Consistent marginals for the spin-(½, 1) XYZ comb

Each cell n ∈ ℤ has spins aₙ and bₙ of lengths ½ and 1 (ħ = 1), and

H = Σₙ [aˣₙaˣₙ₊₁ + 0.25 (aʸₙaʸₙ₊₁ + aʸₙbʸₙ) − 0.5 (aᶻₙaᶻₙ₊₁ + aᶻₙbᶻₙ) + aˣₙbˣₙ].

Bound the ground-state energy per cell, e, by requiring a cluster's density matrix to look translation invariant.

Gaps and percentages come from the printed, rounded numbers.

On the consecutive sites a₁, b₁, a₂, b₂, a₃ (written a₁…a₃), sharing each term equally among its copies gives

K = (1/2) (aˣ₁aˣ₂ + aˣ₂aˣ₃ + aˣ₁bˣ₁ + aˣ₂bˣ₂) + (1/8) (aʸ₁aʸ₂ + aʸ₂aʸ₃ + aʸ₁bʸ₁ + aʸ₂bʸ₂) − (1/4) (aᶻ₁aᶻ₂ + aᶻ₂aᶻ₃ + aᶻ₁bᶻ₁ + aᶻ₂bᶻ₂),

whose translates add up to H. The sectors of K begin at −0.75956 for even parity of the number of steps down from all spins up and −0.75956 for odd. So e ≥ −0.75956 (bounds are verified and rounded outwards). Averaged over translations, the true state has the same reduced density matrix (marginal) on a₁b₁a₂ and a₂b₂a₃, and minimizing ⟨K⟩ under that condition raises the bound to −0.75731. To see what matters, each row below requires one more operator to have the same mean on all its copies in the cluster. Each was picked for its gain and simplicity, from up to 13 tried at that step. Any last rows that gained almost nothing are left out.

operator | copies' means in the previous optimal density matrix | e ≥ | part of the full gain so far
aˣₙaˣₙ₊₁ | −0.242, −0.247 | −0.75818 | 61%
bʸₙaʸₙ₊₁ | −0.005, −0.029 | −0.75794 | 72%

The multipliers of these conditions add terms that cancel between translates. Rounded, they give the certificate

K′ = 0.98 aˣ₁aˣ₂ + 0.02 aˣ₂aˣ₃ + 0.125 aʸ₁aʸ₂ + 0.125 aʸ₂aʸ₃ − 0.25 aᶻ₁aᶻ₂ − 0.25 aᶻ₂aᶻ₃ + 0.5 aˣ₁bˣ₁ + 0.5 aˣ₂bˣ₂ + 0.125 aʸ₁bʸ₁ + 0.125 aʸ₂bʸ₂ − 0.25 aᶻ₁bᶻ₁ − 0.25 aᶻ₂bᶻ₂ + 0.02 bʸ₁aʸ₂ − 0.02 bʸ₂aʸ₃.

The sectors of K′ begin at −0.75802 for even parity and −0.75802 for odd. So e ≥ −0.75802. The last row's −0.75794 uses the multipliers before rounding, and the full −0.75731 uses all the conditions, in separate certificates.

Matrix-product states of bond dimension χ give e ≤ −0.757022 (χ = 2) and −0.757037 (χ = 4 to 32). The best product state found has −0.750000, so the correlation energy is about 0.007037. The table's three lower bounds impose no condition, equal means for the terms of H, and equal marginals. The gap from the third to −0.757037 is given relative to the correlation energy.

best cluster tried of each length | states | no condition | terms of H | marginals | gap | time
a₁b₁a₂ | 12 | −0.769 | −0.769 | −0.769 | 170% | 0.03 s
a₁…b₂ | 36 | −0.7603 | −0.7603 | −0.7603 | 46% | 0.04 s
a₁…a₃ | 72 | −0.75956 | −0.75772 | −0.75731 | 3.9% | 0.07 s
a₁…b₃ | 216 | −0.7584 | −0.75761 | −0.75726 | 3.2% | 0.4 s
a₁…a₄ | 432 | −0.7588 | −0.75724 | −0.757064 | 0.38% | 3 s

Hence −0.757064 ≤ e ≤ −0.757037. The lower bound comes from the marginals on a₁…a₄, by a separate certificate that is not printed. On a₁…a₄, operators outside H close 87% of the gap left at −0.75724.

uncertified mean | optimum on 5 spins | on 7 | trial state
aˣₙaˣₙ₊₁ | −0.245 | −0.245 | −0.245
aʸₙaʸₙ₊₁ | 0.012 | 0.011 | 0.011
aᶻₙaᶻₙ₊₁ | 0.014 | 0.012 | 0.012
aˣₙbˣₙ | −0.496 | −0.496 | −0.496
aʸₙbʸₙ | 0.044 | 0.044 | 0.044
aᶻₙbᶻₙ | 0.047 | 0.046 | 0.046
bʸₙaʸₙ₊₁ | −0.006 | −0.004 | −0.004

The optimum has entropy 1.01 bits on a₁…a₃ but 1.06 on a₁b₁a₂, a drop that no translation-invariant state can have. On a₁…a₄ the drop is 0.030 bits.

With coefficient g on O = aᶻₙaᶻₙ₊₁ + aᶻₙbᶻₙ, equal marginals within a₁…b₃ and freshly optimized trial states with χ ≤ 16 give:

g | e ≥ | e ≤ | product state | gap | ⟨O⟩ at the optimum | in the trial state
−0.25 | −0.750001 | −0.749999 | −0.750000 | too little correlation energy | 0.000 | 0.000
−0.5 | −0.75726 | −0.757037 | −0.750000 | 3.2% | 0.060 | 0.058
−0.75 | −0.7820 | −0.7802 | −0.7500 | 6.0% | 0.145 | 0.132
−1 | −0.845 | −0.829 | −0.750 | 20% | 0.443 | 0.402
−1.5 | −1.1698 | −1.1679 | −1.1250 | 4.4% | 0.711 | 0.715